Weighted cluster bounds for the Hubbard model on the tetragonal lattice at n = 1

Spin-½ electrons move on an infinite three-dimensional lattice. The bond vectors, in the lattice basis, are of two types:
  α (in the layers): (1,0,0), (0,1,0), with t = 1
  β (between layers): (0,0,1), with t = 0.5
Each site has six bonds.

  H = −Σ_bonds t T_ij + Σ_sites (U/2) q_i²,

with T_ij = Σ_σ (c†_iσ c_jσ + h.c.) and q_i = n_i − 1. Here U = 16. There is n = 1 electron per site, and e is the ground-state energy per site. How well do clusters of 2 to 8 sites, and stars, bound e from below?

Bounds are rounded outwards (lower ones down, upper ones up), and levels are rounded down unless marked “about”. Unless stated otherwise, gaps and percentages come from the printed numbers.

Single bonds. Sharing each site's terms equally among its bonds writes H as a sum of two-site operators h.
  α, 2 per cell: h = −T_12 + (4/3)(q_1² + q_2²). Its covalent and even ionic singlets form [[0, −2], [−2, 8/3]]. With N = 0 to 4 electrons the lowest levels are 8/3, 1/3, 4/3 − (2/3)√13 ≥ −1.0704, 1/3 and 8/3.
  β, 1 per cell: h = −0.5 T_12 + (4/3)(q_1² + q_2²). Its covalent and even ionic singlets form [[0, −1], [−1, 8/3]]. The levels are 8/3, 5/6, −1/3, 5/6 and 8/3.
The minima add, so e ≥ 2 × (−1.0704) − 0.3334 = −2.4742.

Stars. Give each site its own terms and half of each of its bonds. Its neighbours then enter through a single orbital 2, with hopping ½√(Σt²).
  Σt² = 4 × 1² + 2 × 0.5², so h = −√1.125 T_12 + 8 q_1², with lowest levels 8, 4 − 0.25√274 ≥ −0.1383, 4 − 0.5√82 ≥ −0.5277, 4 − 0.25√274 ≥ −0.1383 and 8 for N = 0 to 4.
So e ≥ −0.5277.

Upper bounds come from trial states. Uncorrelated sites, filled at random so as to minimize just the on-site terms, have energy 0. A Hartree–Fock state in a doubled cell (local spins up to 0.48, hardly any net spin) gives e ≤ −0.2739. Separate rods holding 5/9 of the bonds, in matrix-product states of bond dimension 50, give e ≤ −0.2434. A gap is the distance from a lower bound to −0.2739, relative to the energy 0.2739 gained over the uncorrelated sites.

Anderson's clusters. Averaging a ground state over the lattice's symmetries keeps its energy and gives equivalent terms equal means. So if a cluster operator h has the same total coefficient, for each type of term, as one cell of H, then e = ⟨h⟩, which is at least the lowest level λ of h over all sectors of particle number and Sᶻ. Particle–hole symmetry makes a chemical potential unnecessary. A cluster's means refer to the lowest state of h, or to a mixture if there are several. The table gives the lower bound on e when each total is shared equally, and when the shares are optimized. Sites are named by position, so 100 is the site at (1,0,0).
row | sites | shape | bonds | largest sector | equal weights | optimized | gap | seconds
(a) | 000 001 010 | path | 1α 1β | 9 | −2.1864 | −1.7175 | 527% | <0.1
(b) | 000 001 010 011 | 4-ring | 2α 2β | 36 | −1.6685 | −1.6685 | 509% | <0.1
(c) | 000 001 010 100 | star | 2α 1β | 36 | −1.3190 | −0.9249 | 238% | <0.1
(d) | 000 001 010 100 110 | 4-ring, one dangling site | 4α 1β | 100 | −0.9369 | −0.7812 | 185% | 0.1
(e) | 001 010 011 021 111 | star | 3α 1β | 100 | −1.0730 | −0.6673 | 144% | 0.1
(f) | 000 001 010 011 100 110 | two 4-rings | 5α 2β | 400 | −0.8778 | −0.7321 | 167% | 0.3
(g) | 011 101 110 111 121 211 | star | 4α 1β | 400 | −0.9715 | −0.5352 | 95% | 0.3
(h) | 000 001 010 011 100 101 110 | three 4-rings | 6α 3β | 1225 | −0.8056 | −0.7081 | 159% | 1
(i) | 011 101 110 111 112 121 211 | star | 4α 2β | 1225 | −0.9924 | −0.4757 | 74% | 0.8
(j) | 000 001 010 011 100 101 110 111 | six 4-rings | 8α 4β | 4900 | −0.6939 | −0.6939 | 153% | 1
(k) | 011 021 101 110 111 112 121 211 | 4-ring, four dangling sites | 6α 2β | 4900 | −0.8580 | −0.4609 | 68% | 5
With equal weights (g), (i) and (k) each lose to some smaller cluster. Optimized, (e) with 5 sites beats every equal-weight row. At equal size, optimized (c) beats (b), (e) beats (d), (g) beats (f), (i) beats (h) and (k) beats (j) despite having fewer bonds.

Number the sites as listed, from 1. Row (a) has bonds α 13, β 12. Its optimized weights round to
  h = −2 T_13 − 0.5 T_12 + 5.63 q_1² + 2.37 q_3².
With 0, 1, 2, … electrons the lowest levels are about 8.00, 1.39, −1.715, −1.718, −1.715, 1.39, 8.00. The proved minimum gives e ≥ −1.7179. A separate certificate, not shown, has less rounded coefficients, and its own minimum over all particle numbers gives −1.7175.

Row (e) has bonds α 13 34 35, β 23. Its optimized weights round to
  h = −2(T_13 + T_34 + T_35)/3 − 0.5 T_23 + 1.17(q_1² + q_4² + q_5²)/3 + 6.83 q_3².
The levels are about 8.00, 0.93, 0.0006, −0.33, −0.641, −0.667, −0.641, −0.33, 0.0006, 0.93, 8.00. The proved minimum gives e ≥ −0.6673.

Row (g) has bonds α 14 24 45 46, β 34. Its optimized weights round to
  h = −2(T_14 + T_24 + T_45 + T_46)/4 − 0.5 T_34 + 0.93(q_1² + q_2² + q_5² + q_6²)/4 + 0.23 q_3² + 6.84 q_4².
The levels are about 8.00, 0.98, 0.27, 0.06, −0.15, −0.35, −0.535, −0.35, −0.15, 0.06, 0.27, 0.98, 8.00. The proved minimum gives e ≥ −0.5352.

Row (k) has bonds α 12 15 27 35 57 58, β 45 56. In its certificate, h is the sum over rows of the coefficient times the average of the operators.
operators | equal share | mean at equal shares (uncertified) | optimized coefficient, rounded
T_ij on α bonds, total −2:
  T_12, T_27 | 1/3 | 0.75 | −0.1
  T_15, T_57 | 1/3 | 0.50 | −1.01
  T_35, T_58 | 1/3 | 0.69 | −0.89
q_i², total 8:
  q_1², q_7² | 1/4 | 0.09 | 1.01
  q_2² | 1/8 | 0.11 | 0.05
  q_3², q_8² | 1/4 | 0.06 | 0.45
  q_4², q_6² | 1/4 | 0.03 | 0
  q_5² | 1/8 | 0.20 | 6.49
The terms that leave no choice add −0.5(T_45 + T_56)/2.
The levels are about 8.00, 1.35, 0.53, 0.09, −0.19, −0.38, −0.444, −0.461, −0.461, −0.461, −0.444, −0.38, −0.19, 0.09, 0.53, 1.35, 8.00. The proved minimum gives e ≥ −0.4609. Equal weights let ⟨T_12⟩ exceed ⟨T_15⟩ by 0.25, and the optimum brings both to about 0.42.

Reweighting (k) gains 0.3971, or 68% of its gap at equal weights. By the unrounded bounds of separate runs, reweighting only q_i² gives 73% of that gain and only T_ij gives 3%.

The gap 0.1870 of (k) splits among the terms of H by the difference of their uncertified means:
term | coefficient per site | mean in the bound | in the best trial state | part of the gap
T_ij on α bonds | −2 | 0.42223 | 0.23881 | 0.367
T_ij on β bonds | −0.5 | 0.26695 | 0.11770 | 0.075
q_i² | 8 | 0.06464 | 0.03281 | −0.255

Result: −0.4609 ≤ e ≤ −0.2739, a gap of 68%. The lower bound comes from row (k), as worked above.